Effective mass along ∇y from the ground state's density, in a monoclinic lattice with space group P2/m

In the infinite continuum, H = −∇² + (∇²√ρ)/√ρ has ground state √ρ, where

ρ = 1 − 0.3 C₁ + 0.1 C₂ − 0.4 C₃
C₁ = cos y
C₂ = cos x
C₃ = cos y cos z

The coordinates are the phases of the reciprocal basis vectors, in which ∇² = ∂x² + 0.5∂x∂z + 0.75∂y² + 2∂z². For small k along ∇y the lowest band is φ|k|². Bound φ = m/m*, which is also a mean-field condensate's superfluid fraction at this density.

Bounds are rounded outwards (lower ones down, upper ones up). Percentages come from the printed numbers.

For periodic u, the state √ρ exp(iκ(y + u)) has energy κ²J, where J = ⟨ρ|∇(y + u)|²⟩ is a mean over the cell. The best u is exact to order κ², so φ = min J/0.75. Term by term, 0.2 ≤ ρ ≤ 1.8, so φ ≥ 0.2. By Cauchy–Schwarz, any conserved current also gives a lower bound. A uniform one gives φ ≥ 1/⟨1/ρ⟩ ≥ 0.88, and straight streamlines (Leggett) the mean of each line's harmonic mean, φ ≥ 0.90. At fixed y, ρ averages to 1 − 0.3 cos y, so the best u(y) gives the harmonic mean of that, φ ≤ 0.954.

Any u has a residual r = ∇·ρ∇(y + u), and correcting it would lower J by exactly ⟨r (−∇·ρ∇)⁻¹ r⟩. Replacing ρ there by its extremes puts the minimum between J − R/0.2 and J − R/1.8, where R = ⟨r (−∇²)⁻¹ r⟩. These eight waves are needed, with −∇²f = tf:

wave | t | mean square
f₁ = sin y | 0.75 | 1/2
f₂ = sin y cos z | 2.75 | 1/4
f₃ = cos x sin y | 1.75 | 1/4
f₄ = sin 2y | 3 | 1/2
f₅ = cos(x − z) sin y | 3.25 | 1/4
f₆ = cos(x + z) sin y | 4.25 | 1/4
f₇ = sin 2y cos z | 5 | 1/4
f₈ = sin 2y cos 2z | 11 | 1/4

∇y·∇C₁ = −0.75 f₁, ∇y·∇C₂ = 0 and ∇y·∇C₃ = −0.75 f₂. So u = 0 has r = 0.225 f₁ + 0.3 f₂ and R = 0.225²×(1/2)/0.75 + 0.3²×(1/4)/2.75 ≈ 0.04193, giving 0.720 ≤ φ ≤ 0.969, which gains nothing from below. Next vary u in f₁ and f₂.

−∇·(C₁∇f₁) = (3/4) f₄
−∇·(C₂∇f₁) = (3/4) f₃
−∇·(C₃∇f₁) = (3/4) f₇
−∇·(C₁∇f₂) = (7/4) f₇
−∇·(C₂∇f₂) = (5/4) f₅ + (3/2) f₆
−∇·(C₃∇f₂) = (3/8) f₄ + (11/8) f₈

With coefficients c₁ and c₂, J = 0.75 − 0.225 c₁ − 0.15 c₂ + 0.375 c₁² + 0.6875 c₂². Near its minimum, u = 0.3 f₁ + 0.11 f₂ has J ≈ 0.7081 and
r = −0.0025 f₂ − 0.0225 f₃ + 0.084 f₄ − 0.01375 f₅ − 0.0165 f₆ + 0.14775 f₇ + 0.0605 f₈.
Then R ≈ 0.002454 (its largest parts being 48% from f₄, 44% from f₇ and 3.4% from f₈), so 0.927 ≤ φ ≤ 0.943. The best u has the symmetry of ∇y·∇ρ, and all such waves up to a cutoff give:

symmetrized waves in u | J/0.75 ≤ | φ ≥ | φ ≤ | width/(1 − φ) | time
3 with t ≤ 2.75 | 0.944 | 0.928 | 0.943 | 25% | 0.8 ms
7 with t ≤ 4.25 | 0.9424 | 0.9336 | 0.9414 | 13% | 1 ms
16 with t ≤ 7.75 | 0.9406 | 0.9390 | 0.9405 | 2.5% | 2 ms
37 with t ≤ 13 | 0.94022 | 0.93988 | 0.94018 | 0.50% | 1 ms
83 with t ≤ 22 | 0.940126 | 0.940089 | 0.940122 | 0.055% | 2 ms
184 with t ≤ 37.75 | 0.9401154 | 0.9401125 | 0.9401151 | 0.0043% | 3 ms
405 with t ≤ 63 | 0.94011448 | 0.94011435 | 0.94011447 | 0.00020% | 10 ms

So 1.06370025 ≤ m*/m ≤ 1.06370039. Second order in ρ − 1 gives 1 − 0.04193/0.75, which is provably too high, by about 6.6% of 1 − φ. Along ∇x, φ lies in [0.9937, 0.9938], so that direction is lighter. Along ∇z, φ lies in [0.9677, 0.9678], so that direction is lighter.

Changing the modulation gives:

ρ | second order | certified φ
1 − 0.15 C₁ + 0.05 C₂ − 0.2 C₃ | 0.9860 | [0.9858, 0.9859]
1 + 0.1 C₂ − 0.4 C₃ | 0.9891 | [0.9888, 0.9889]
1 − 0.3 C₁ − 0.4 C₃ | 0.9441 | [0.9403, 0.9404]
1 − 0.3 C₁ + 0.1 C₂ | 0.9550 | [0.9538, 0.9539]